Electron capture from He⁺ (n = 2) into V²²⁺ (n = 16)

An electron in ℝ³ has H = −½Δ − 23/r_A − 2/r_B in atomic units, with A and B fixed R apart. In ξ = (r_A+r_B)/R and η = (r_B−r_A)/R, the level 16tσ of VHe²⁴⁺ has axial angular momentum m = 0, one node in ξ and 14 nodes in η, and 17uσ has one more in η (the names are those of the united atom). How close do their energies E come for 30 ≤ R ≤ 45?

Bounds are rounded outwards (lower ones down, upper ones up). Percentages and the tables' bounds on the gap come from the printed numbers.

A's n = 16 parabolic state with n₁ = 1, n₂ = 14 has E ≈ −1.033 − 2/R − 624/(23R²) − 8448/(23R³), and B's n = 2 state with n₂ = 0 has E ≈ −1/2 − 23/R + 69/(2R²) − 69/(2R³). To order 1/R these uncertified curves meet at 21/(273/512) = 39.4, and with all their terms at 35.7. Their combinations have 14 + 0 = 14 or 15 nodes in η.

With E = −2p²/R², 2r_Ar_B(H−E) is the sum of X = −∂(ξ²−1)∂ + p²(ξ²−1) − 25Rξ on ξ > 1 and Y = −∂(1−η²)∂ + p²(1−η²) − 21Rη on |η| < 1. Both levels use X's second eigenvalue α, with Y's 15th or 16th β. Those never coincide, so 16tσ and 17uσ can't cross. As α + β grows with p and vanishes at a level, the level is above a trial energy exactly when α + β > 0 there. On Laguerre and Legendre series, X and Y are diagonal plus a sum of squares. Dropping the squares beyond a cut gives exact floors under α and β, and zeroing the coefficients beyond it gives ceilings.
At R = 35.3634 and p = 26.52255, 16tσ has α ≤ −777.447 and β ≤ 777.446, so α + β ≤ −0.001, and 17uσ has α ≥ −777.4472 and β ≥ 777.4481, so α + β ≥ 0.0009. In Y, 703.4(1−η²) − 742.6η crests at η = −0.53 with the value 899.4, 122.0 above 16tσ's β ≈ 777.4, so the electron has to tunnel from B to A.

At 35.3634, cuts at N Laguerre and L Legendre terms give:
N | L | 16tσ | 17uσ | apart by at least | time
5 | 42 | [−1.1293, −1.1249] | [−1.1256, −1.1236] | overlap | 40 ms
5 | 46 | [−1.12558, −1.12498] | [−1.12518, −1.12497] | overlap | 50 ms
6 | 46 | [−1.125036, −1.125001] | [−1.125010, −1.124989] | overlap | 50 ms
6 | 50 | [−1.1250114, −1.1250037] | [−1.1250009, −1.1249960] | 0.0000028 | 50 ms
7 | 50 | [−1.12500420, −1.12500406] | [−1.12499655, −1.12499642] | 0.00000751 | 50 ms
8 | 54 | [−1.12500408, −1.12500407] | [−1.12499644, −1.12499643] | 0.00000763 | 50 ms

From 30 to 45 the two trade places. The last column has each one's probability (uncertified) of being on B's side of the crest in Y's potential.
R | 16tσ | 17uσ | gap ≤ | on B
30 | [−1.233, −1.232] | [−1.156, −1.155] | 0.078 | >0.99, <0.01
35.362 | [−1.125026, −1.125025] | [−1.125006, −1.125005] | 2.1×10⁻⁵ | 0.96, 0.04
35.363 | [−1.1250093, −1.1250092] | [−1.1249999, −1.1249998] | 9.5×10⁻⁶ | 0.79, 0.21
35.3634 | [−1.125004077, −1.125004076] | [−1.124996435, −1.124996434] | 7.65×10⁻⁶ | 0.52, 0.48
35.364 | [−1.125000, −1.124999] | [−1.124989, −1.124988] | 1.2×10⁻⁵ | 0.15, 0.85
35.365 | [−1.124995, −1.124994] | [−1.124973, −1.124972] | 2.3×10⁻⁵ | 0.03, 0.97
45 | [−1.10, −1.09] | [−1.00, −0.99] | 0.11 | <0.01, >0.99

A table says nothing between its rows, but the product RE falls as R grows, by the virial theorem. So on a stretch [x, y] the gap is at least (y × 17uσ's floor at y − x × 16tσ's ceiling at x)/y. For instance,
on [41.4, 45], (41.4×1.1 − 45×1)/45 ≥ 0.0120;
on [39.2, 41.4], (39.2×1.111 − 41.4×1.037)/41.4 ≥ 0.0149;
on [37.8, 39.2], (37.8×1.115 − 39.2×1.066)/39.2 ≥ 0.00917;
on [35.363451, 35.36355], (35.363451×1.1250035 − 35.36355×1.1249948)/35.36355 ≥ 5.55×10⁻⁶;
on [35.363353, 35.363451], (35.363353×1.1250046 − 35.363451×1.1249959)/35.363451 ≥ 5.58×10⁻⁶;
on [35.36325, 35.363353], (35.36325×1.1250058 − 35.363353×1.124997)/35.363353 ≥ 5.52×10⁻⁶;
on [31.1, 32.8], (31.1×1.207 − 32.8×1.138)/32.8 ≥ 0.00644;
on [30, 31.1], (30×1.232 − 31.1×1.148)/31.1 ≥ 0.0404.
51 stretches prove a gap of at least 5.00×10⁻⁶, 69 stretches (3.5 s) prove 7.00×10⁻⁶, and 107 stretches (5.5 s) prove 7.50×10⁻⁶. So the least gap is in [7.50×10⁻⁶, 7.65×10⁻⁶], which fixes it to 2.0%; its top end is 0.0015% of He⁺'s n = 2 binding energy.

The slopes of the two series differ by 21/R² − 123/R³ − 998/R⁴ = 0.0133 at R = 35.4. With that, Landau–Zener theory (no bound) gives even odds of capture in one passage at the radial speed π(7.65×10⁻⁶)²/(2 ln 2 × 0.0133) = 1.0×10⁻⁸.